Boundary terms in a cluster bound for the spinless t–V model on the square lattice with diagonal bonds at n = 1/2

Spinless fermions move on an infinite two-dimensional lattice. The bond vectors, in the lattice basis, are of two types:
  α (sides): (1,0), (0,1), with t = 1, V = 0.5
  β (diagonals): (1,1), (1,−1), with t = 0.25, V = 0.12
Each site has eight bonds.

  H = Σ_bonds [−t T_ij + V q_i q_j],

with T_ij = c†_i c_j + h.c. and q_i = n_i − ½. There are n = 1/2 fermions per site, and e is the ground-state energy per site.

Take the cluster 00 01 02 10 11 12 20 21 22, with sites numbered 1 to 9 in that order. Sites are named by position, so 10 is the site at (1,0). Which equalities between the means of equivalent operators raise its lower bound on e most, starting from equal weights?

Bounds are rounded outwards (lower ones down, upper ones up). Gaps and percentages come from the printed numbers.

Averaging a ground state over the lattice's symmetries keeps its energy and gives equivalent terms equal means. So if a cluster operator h has the same total coefficient, for each type of term, as one cell of H − μ Σ q_i, then e = ⟨h⟩, which is at least the lowest level λ of h over all sectors of particle number. Each bound has its own best μ, and a cluster's means refer to a mixture of the lowest states of h with the right density. The cluster has the bonds α 12 14 23 25 36 45 47 56 58 69 78 89, β 15 24 26 35 48 57 59 68. Equal weights give
  h = −(1/6)(T_12 + T_14 + T_23 + T_25 + T_36 + T_45 + T_47 + T_56 + T_58 + T_69 + T_78 + T_89) − 0.0625(T_15 + T_24 + T_26 + T_35 + T_48 + T_57 + T_59 + T_68) + (1/12)(q_1 q_2 + q_1 q_4 + q_2 q_3 + q_2 q_5 + q_3 q_6 + q_4 q_5 + q_4 q_7 + q_5 q_6 + q_5 q_8 + q_6 q_9 + q_7 q_8 + q_8 q_9) + 0.03(q_1 q_5 + q_2 q_4 + q_2 q_6 + q_3 q_5 + q_4 q_8 + q_5 q_7 + q_5 q_9 + q_6 q_8) − μ[(1/9)(q_1 + q_2 + q_3 + q_4 + q_5 + q_6 + q_7 + q_8 + q_9)],
and e ≥ −1.0770 at μ ≈ 0.87. The largest sector has 126 states. Some of the means that should agree are (uncertified)
  T_12 0.533, T_25 0.342;
  q_1 q_2 −0.097, q_2 q_5 −0.039;
  T_15 0.010, T_24 0.241;
  q_1 0.142, q_2 −0.147, q_5 0.018.

Upper bounds come from trial states. Uncorrelated sites, filled at random, have energy 0. A Hartree–Fock state with about equal densities on all sites gives e ≤ −0.8655. Separate strips holding 17/20 of the bonds, in matrix-product states of bond dimension 50, give e ≤ −0.8070. A gap is the distance from a lower bound to −0.8655, relative to the energy 0.8655 gained over the uncorrelated sites.

If operators F and G are equivalent in the lattice, a multiple of F − G may be added to h, and the best one forces ⟨F⟩ = ⟨G⟩. Below, operators are averaged over the permutations generated by (2 4)(3 7)(6 8) and (1 3)(4 6)(7 9). For the five types of operator whose means disagree most, among simple ones on up to three orbitals, imposing just the most violated relation gives
  q_1 − q_2, with mean 0.289: e ≥ −1.0665;
  T_24 − T_15, with mean 0.231: e ≥ −1.0733;
  T_12 − T_25, with mean 0.191: e ≥ −1.0470;
  q_1 T_25 − q_2 T_14, with mean 0.185: e ≥ −1.0711;
  q_1 T_36 − q_2 T_78, with mean 0.155: e ≥ −1.0700.
Each step below makes such trials and keeps the best, reoptimizing all coefficients. An arrow is a translation, and ~ another symmetry.
step | F | G | their sites | ⟨F⟩, ⟨G⟩ before | both after | lower bound | its rise as a share of the starting gap
1 | T_12 | T_25 | 00 01 ~ 01 11 | 0.533, 0.342 | 0.452 | −1.0470 | 14%
2 | q_1 | q_2 | 00 → 01 | 0.160, −0.148 | 0.014 | −1.0220 | 12%
3 | q_1 | q_5 | 00 → 11 | 0.014, −0.110 | 0.000 | −1.0068 | 7.2%
4 | q_1 T_24 | q_5 T_24 | 00 01 10 ~ 11 01 10 | −0.072, −0.090 | −0.089 | −1.0059 | 0.4%
5 | T_28 | T_13 | 01 21 ~ 00 02 | −0.229, −0.383 | −0.282 | −1.0033 | 1.2%
6 | q_1 T_25 | q_2 T_45 | 00 01 11 ~ 01 10 11 | −0.011, −0.025 | −0.018 | −1.0022 | 0.5%
7 | q_2 T_17 | q_1 T_28 | 01 00 20 ~ 00 01 21 | 0.050, 0.034 | 0.042 | −1.0016 | 0.3%
8 | T_15 | T_24 | 00 11 ~ 01 10 | 0.106, 0.096 | 0.101 | −1.0014 | 0.1%
9 | q_1 T_23 | q_2 T_58 | 00 01 02 ~ 01 11 21 | 0.068, 0.064 | 0.066 | −1.0013 | 0.05%

At step 3 the largest mismatch, 0.246 between T_28 and T_13, would have gained 0.0075, against 0.0152 for the one kept. Steps 4, 5, 6, 7 and 9 bring in operators that h did not contain. Rounded to three decimals, the final certificate, at μ = 0.877, adds to h
  0.515(T_12 − T_25) − 0.075(q_1 − q_2) + 0.122(q_1 − q_5) + 0.213(q_1 T_24 − q_5 T_24) + 0.051(T_28 − T_13) + 0.322(q_1 T_25 − q_2 T_45) + 0.06(q_2 T_17 − q_1 T_28) + 0.038(T_15 − T_24) + 0.053(q_1 T_23 − q_2 T_58).
With 0, 1, 2, … fermions the lowest levels are about 0.75, −0.28, −0.66, −1.001, −1.002, −1.001, −0.962, −0.85, −0.71, −0.13. The proved minimum gives e ≥ −1.0017. A separate certificate, not shown, has less rounded coefficients, and its own minimum over all particle numbers gives −1.0013.

Optimizing the weights of H's terms imposes 6 relations and gives −1.0053. Whole families add to that:
family | more relations | lower bound | share of that gap closed
+ q_k T_ij | 15 | −1.0006 | 3.4%
+ T_ij | 1 | −1.0023 | 2.1%
+ q_i q_j | 1 | −1.0038 | 1.1%
+ q_k q_i q_j | 6 | −1.0042 | 0.8%
+ the families on up to two orbitals together | 2 | −1.0023 | 2.1%
+ the families on up to three orbitals together | 23 | −1.0005 | 3.4%
The single families' largest mismatches at the optimized weights are q_1 T_23 0.084 against q_2 T_58 0.060; T_28 −0.260 against T_13 −0.368; q_2 q_8 −0.010 against q_1 q_3 −0.030; q_2 q_5 q_8 −0.013 against q_1 q_2 q_3 −0.018.
The last row took 0.3 s from a warm start, and the nine chosen relations reach 99% of its gain over their starting point.

The gap 0.1350 of the best bound splits among the terms of H by the difference of their uncertified means:
term | coefficient per site | mean in the bound | in the best trial state | part of the gap
T_ij on α bonds | −2 | 0.445 | 0.400 | 0.090
q_i q_j on α bonds | 1 | −0.060 | −0.040 | 0.020
T_ij on β bonds | −0.5 | 0.101 | 0.050 | 0.026
q_i q_j on β bonds | 0.24 | 0.003 | −0.001 | −0.001

Result: −1.0005 ≤ e ≤ −0.8655, a gap of 16%. The lower bound comes from adding the families on up to three orbitals together, by a separate certificate that is not shown.